Three lower bounds compared for a well between two plateaus

(a) A particle on the line has H = −d²/dx² + V with V = 12 tanh⁴x + tanh x (ħ²/2m = 1). E₀ is its lowest energy. Bound E₀ by a solvable potential, by a factorization and by Temple's inequality.
(b) As in (a), with V = 20 tanh⁴x + tanh x.

Bounds are rounded outwards (lower ones down, upper ones up), and energy variances are rounded up. Gaps, percentages and ratios of misses come from the rounded numbers as printed.

(a) Put t = tanh x ∈ (−1, 1), so that t′ = 1 − t² and V = 12t⁴ + t, which tends to 11 on the left and 13 on the right.

The Rosen–Morse potential V₀ = 6t² + t has levels eₙ = 6 − (2 − n)² − (1/4)/(2 − n)² while 2 − n > √2/2, and a continuum from 5. Since
  V − V₀ + 3/4 = 12t⁴ − 6t² + 3/4 = 12(t² − 1/4)² ≥ 0
min–max gives E₀ ≥ 31/16 − 3/4 = 19/16.

For real W(x), integrating ‖ψ′ + Wψ‖² by parts gives H = A†A + U, with A = d/dx + W and U = V + W′ − W². As A†A ≥ 0, E₀ ≥ inf U, and a number lies under U if the difference can be written with no negative term. With W = kt³ + bt + a, U = −k²t⁶ + (−2bk − 3k + 12)t⁴ − 2akt³ + (−b² − b + 3k)t² + (1 − 2ab)t + b − a², and inf U is largest near a = 0.245, b = 1.79 and k = 1.34. For W = 4t³/3 + 53t/30 + 1/4,
  W′ = −4t⁴ + 67t²/30 + 53/30 and W² = 16t⁶/9 + 212t⁴/45 + 2t³/3 + 2809t²/900 + 53t/60 + 1/16
  U = −16t⁶/9 + 148t⁴/45 − 2t³/3 − 799t²/900 + 7t/60 + 409/240
  U − 81/50 = (t − 1/2)²[(t + 7/20)²[(1 − t)(16t/9 + 104/45) + 53/225] + (2t/125 + 541/30000)] + (2/75)(t + 1/4)² ≥ 0
so E₀ ≥ 81/50 = 1.62.

Let E₁ be the bottom of the rest of the spectrum. The Rosen–Morse potential V₀ = 12t² + t has levels eₙ = 12 − (3 − n)² − (1/4)/(3 − n)² while 3 − n > √2/2, and a continuum from 11. Since
  V − V₀ + 3 = 12t⁴ − 12t² + 3 = 12(t² − 1/2)² ≥ 0
min–max gives E₁ ≥ 127/16 − 3 = 79/16 > 19/4. If E₁ ≥ ρ, then (H − E₀)(H − ρ) ≥ 0, so a state of mean energy η < ρ and variance σ² gives Temple's bounds η − σ²/(ρ − η) ≤ E₀ ≤ η.

For ψ = φ = e^(−x/4) (sech x)^(5/2), (H − 39/16)ψ = (12t⁴ − 35t²/4 − t/4)φ. Averaging over the normalized φ², (n + 5)⟨tⁿ⁺¹⟩ = n⟨tⁿ⁻¹⟩ − (1/2)⟨tⁿ⟩, so ⟨t⟩ = −1/10, ⟨t²⟩ = 7/40, ⟨t³⟩ = −23/560, ⟨t⁴⟩ = 611/8960, ⟨t⁵⟩ = −79/3584, ⟨t⁶⟩ = 2523/71680 and ⟨t⁸⟩ = 3457/163840. Then
  (ψ, (H − 39/16)ψ) = ⟨12t⁴ − 35t²/4 − t/4⟩ = 1833/2240 − 49/32 + 1/40 = −1541/2240
  ‖(H − 39/16)ψ‖² = ⟨144t⁸ − 210t⁶ − 6t⁵ + 1225t⁴/16 + 35t³/8 + t²/16⟩ = 31113/10240 − 7569/1024 + 237/1792 + 21385/4096 − 23/128 + 7/640 = 23833/28672
so η = 39/16 − 1541/2240 = 3919/2240 and σ² = 23833/28672 − (1541/2240)² < 0.358. Thus E₀ ≥ 3919/2240 − 0.358/(19/4 − 3919/2240) > 1.630.

So 1.630 ≤ E₀ ≤ 1.750, a gap of 6.2% of the zero-point energy (1.93). Numerically (uncertified) E₀ ≈ 1.7267. On the same scale the lower bounds 1.187, 1.620 and 1.630 miss it by 28%, 5.5% and 5.0%, and the upper by 1.2%. Here Temple's inequality comes 0.1067/0.0967 ≈ 1.1 times closer than the factorization.

(b) Put t = tanh x ∈ (−1, 1), so that t′ = 1 − t² and V = 20t⁴ + t, which tends to 19 on the left and 21 on the right.

The Rosen–Morse potential V₀ = 6t² + t has levels eₙ = 6 − (2 − n)² − (1/4)/(2 − n)² while 2 − n > √2/2, and a continuum from 5. Since
  V − V₀ + 9/20 = 20t⁴ − 6t² + 9/20 = 20(t² − 3/20)² ≥ 0
min–max gives E₀ ≥ 31/16 − 9/20 = 119/80.

With W = bt³ + at, U = −b²t⁶ + (−2ab − 3b + 20)t⁴ + (−a² − a + 3b)t² + t + a, and inf U is largest near a = 2.02 and b = 2.13. For W = 2t³ + 2t,
  W′ = −6t⁴ + 4t² + 2 and W² = 4t⁶ + 8t⁴ + 4t²
  U = −4t⁶ + 6t⁴ + t + 2
  U − 5/3 = −4t⁶ + 6t⁴ + t + 1/3 = (t + 1/3)²[(t − 1/3)²[4(t + 1)(1 − t) + 10/9] + 5533/5400] + (289/1800)(t + 151/153)² ≥ 0
so E₀ ≥ 5/3 > 1.666.

The Rosen–Morse potential V₀ = 130t²/9 + 10t/9 has levels eₙ = 130/9 − (10/3 − n)² − (25/81)/(10/3 − n)² while 10/3 − n > √5/3, and a continuum from 40/3. Since
  V − V₀ + 17/6 = 20t⁴ − 130t²/9 − t/9 + 17/6 = 20(t² − 3/8)² + (5/9)(t − 1/10)² + 11/720 ≥ 0
min–max gives E₁ ≥ 3944/441 − 17/6 = 5389/882 > 6.

For ψ = φ = sech³x, (H − 3)ψ = (20t⁴ − 12t² + t)φ. Averaging over the normalized φ², (n + 6)⟨tⁿ⁺¹⟩ = n⟨tⁿ⁻¹⟩, so ⟨t⟩ = 0, ⟨t²⟩ = 1/7, ⟨t³⟩ = 0, ⟨t⁴⟩ = 1/21, ⟨t⁵⟩ = 0, ⟨t⁶⟩ = 5/231 and ⟨t⁸⟩ = 5/429. Then
  (ψ, (H − 3)ψ) = ⟨20t⁴ − 12t² + t⟩ = 20/21 − 12/7 = −16/21
  ‖(H − 3)ψ‖² = ⟨400t⁸ − 480t⁶ + 40t⁵ + 144t⁴ − 24t³ + t²⟩ = 2000/429 − 800/77 + 48/7 + 1/7 = 3821/3003
so η = 3 − 16/21 = 47/21 and σ² = 3821/3003 − (16/21)² < 0.692. Thus E₀ ≥ 47/21 − 0.692/(6 − 47/21) > 2.054.

So 2.054 ≤ E₀ ≤ 2.239, a gap of 7.8% of the zero-point energy (2.36). Numerically (uncertified) E₀ ≈ 2.1843. On the same scale the lower bounds 1.487, 1.666 and 2.054 miss it by 30%, 22% and 5.5%, and the upper by 2.3%. Here Temple's inequality comes 0.5183/0.1303 ≈ 4.0 times closer than the factorization.